Bounds on LiH₄⁵⁺ (line, R = 1.5 bohr) carried over from other molecules

Two electrons move in the continuum around fixed nuclei: H(1), H(2), Li, H(3) and H(4) lie on a line in that order, with spacing R, where R = 1.5. In atomic units Ĥ = h₁ + h₂ + 1/r₁₂, with h = −∇²/2 − 1/r_H(1) − 1/r_H(2) − 3/r_Li − 1/r_H(3) − 1/r_H(4). Energies omit the nuclear repulsion, 2·1/1.5 + 2·3/1.5 + 1/3 + 2·3/3 + 2·1/4.5 + 1/6 ≈ 8.278. The point group is D∞h, of whose rotations about the z axis only multiples of 45° are used to sort the states. How well do certified results for other charges and sizes bound the energy E of its lowest singlet and triplet, with no new integral?

Bounds are rounded outwards (lower ones down, upper ones up), with L/κ and its weighted sum rounded down and the cost of missing charge up. Percentages come from the printed numbers.

Let another molecule have the certified lower bound L, and fit on some of these centres when enlarged κ times. Scaling gives κT − ΣZ/r + 1/r₁₂ ≥ L/κ with its charges Z, where T is the kinetic energy. Averaging over equivalent placings shares those charges out. From a library of solved molecules of comparable charge and size, a linear program picks some, with weights w that use no more repulsion than Ĥ has (Σw ≤ 1), and leave a share t = 1 − Σwκ ≥ 0 of T. If charges totalling z are missing once w is rounded down, they and tT are bounded like a hydrogenic atom, which costs z²/t for singlets and 5z²/(8t) for triplets. Then E is at least Σ wL/κ less that cost. Each row names a molecule, its charges and the centres that it is put on, and κ is the first two centres' distance here over that in the molecule (rounded up if irrational). The linear program is run with molecules of up to two, four and then five centres, and a run is left out if it closes under a tenth of the remaining gap to the direct upper bound below.

singlets of diatomics | L | κ | Z at H(1) | Z at H(2) | Z at Li | L/κ | w
Li₂⁴⁺ (3, 3) on H(2), Li | −11.539 | 1.5/2 = 0.75 | 0 | 1.5 | 3 | −15.386 | 1/3
Be₂⁶⁺ (4, 4) on H(1), Li | −18.805 | 3/2.5 = 1.2 | 2 | 0 | 4 | −15.671 | 0.5
Be₂⁶⁺ (4, 4) on H(2), H(3) | −18.805 | 3/2.5 = 1.2 | 0 | 4 | 0 | −15.671 | 0.125
weighted sum |  | 1 | 1 | 1 | 3 | −14.9231 | 23/24

No charge is missing, so E ≥ −14.9231.

singlets of up to four centres | L | κ | Z at H(1) | Z at H(2) | Z at Li | L/κ | w
BeLiH⁶⁺ (1, 4, 3) on H(2), Li, H(4) | −18.662 | 1.5/1 = 1.5 | 1.5 | 0.5 | 4 | −12.442 | 1/3
HeH₃³⁺ (1, 2, 1, 1) on H(2), Li, H(3), H(4) | −4.582 | 1.5/3 = 0.5 | 0.5 | 1 | 2 | −9.164 | 1/3
LiHe₂H⁶⁺ (2, 3, 1, 2) on H(2), Li, H(3), H(4) | −13.778 | 1.5/1.25 = 1.2 | 1 | 1.5 | 3 | −11.482 | 5/27
LiHe₂H⁶⁺ (2, 3, 1, 2) on H(2), Li, H(3), H(4) | −11.298 | 1.5/2 = 0.75 | 1 | 1.5 | 3 | −15.064 | 4/27
weighted sum |  | 1 | 1 | 1 | 3 | −11.5600 | 1

No charge is missing, so E ≥ −11.5600. From above, the library's best singlet trial function for this shape, that of HeH₄⁴⁺ (1, 1, 2, 1, 1) on H(1), H(2), Li, H(3), H(4), with κ = 0.75, has T ≤ 2.868, 1/r₁₂ ≤ 0.909 and Σ1/r ≥ 0.511 at H(1)/H(4), 1.059 at H(2)/H(3) and 3.289 at Li, so E ≤ 2.868/0.75² + (0.909 − 2·0.511 − 2·1.059 − 3·3.289)/0.75 ≤ −11.032.

triplets of diatomics | L | κ | Z at H(1) | Z at H(2) | Z at Li | L/κ | w
Li₂⁴⁺ (3, 3) on H(2), Li | −11.508 | 1.5/2 = 0.75 | 0 | 1.5 | 3 | −15.344 | 1/3
Be₂⁶⁺ (4, 4) on H(1), Li | −18.805 | 3/2.5 = 1.2 | 2 | 0 | 4 | −15.671 | 0.5
Be₂⁶⁺ (4, 4) on H(2), H(3) | −18.805 | 3/2.5 = 1.2 | 0 | 4 | 0 | −15.671 | 0.125
weighted sum |  | 1 | 1 | 1 | 3 | −14.9091 | 23/24

No charge is missing, so E ≥ −14.9091.

triplets of up to four centres | L | κ | Z at H(1) | Z at H(2) | Z at Li | L/κ | w
BHe₂⁷⁺ (2, 5, 2) on H(1), Li, H(4) | −20.802 | 3/1.5 = 2 | 2 | 0 | 5 | −10.401 | 0.2
HeH₃³⁺ (1, 2, 1, 1) on H(2), Li, H(3), H(4) | −4.166 | 1.5/3 = 0.5 | 0.5 | 1 | 2 | −8.332 | 0.4
LiHe₂H⁶⁺ (2, 3, 1, 2) on H(2), Li, H(3), H(4) | −12.168 | 1.5/1.25 = 1.2 | 1 | 1.5 | 3 | −10.140 | 2/9
LiHe₂H⁶⁺ (2, 3, 1, 2) on H(2), Li, H(3), H(4) | −10.100 | 1.5/2 = 0.75 | 1 | 1.5 | 3 | −13.467 | 8/45
weighted sum |  | 1 | 1 | 1 | 3 | −10.0605 | 1

No charge is missing, so E ≥ −10.0605.

triplets of up to five centres | L | κ | Z at H(1) | Z at H(2) | Z at Li | L/κ | w
HeH₄⁴⁺ (1, 1, 2, 1, 1) on H(1), H(2), Li, H(3), H(4) | −5.398 | 1.5/2 = 0.75 | 1 | 1 | 2 | −7.198 | 0.827
BeH₄⁶⁺ (1, 1, 4, 1, 1) on H(1), H(2), Li, H(3), H(4) | −13.559 | 1.5/1.5 = 1 | 1 | 1 | 4 | −13.559 | 0.172
weighted sum |  | 0.79225 | 0.999 | 0.999 | 2.342 | −8.2849 | 0.999

With z = 2·0.001 + 2·0.001 + 0.658 and t = 0.20775, E ≥ −8.2849 − 1.3185 = −9.6034. From above, the library's best triplet trial function for this shape, that of HeH₄⁴⁺ (1, 1, 2, 1, 1) on H(1), H(2), Li, H(3), H(4), with κ = 0.75, has T ≤ 2.643, 1/r₁₂ ≤ 0.425 and Σ1/r ≥ 0.626 at H(1)/H(4), 1.208 at H(2)/H(3) and 2.397 at Li, so E ≤ 2.643/0.75² + (0.425 − 2·0.626 − 2·1.208 − 3·2.397)/0.75 ≤ −9.213.

Solving this system directly shows the losses. In brackets is each bound's distance from the direct upper bound, relative to the ionization energy (the ion's ground energy, from a separate trial function, less this level's upper bound: −6.504 + 11.294 = 4.790 for ¹Σg⁺, −6.504 + 9.345 = 2.841 for ³Σu⁺):

spin | direct enclosure | direct, without electron repulsion | carried lower bounds | carried upper bound
singlet | [−11.2947269, −11.2947112] | −13.012 (36%) | −14.9231 (76%), −11.5600 (5.5%) | −11.032 (5.5%)
triplet | [−9.3456702, −9.3456206] | −10.018 (24%) | −14.9091 (196%), −10.0605 (25%), −9.6034 (9.1%) | −9.213 (4.7%)

The carried bounds alone put the triplet at least 1.4286 above the singlet.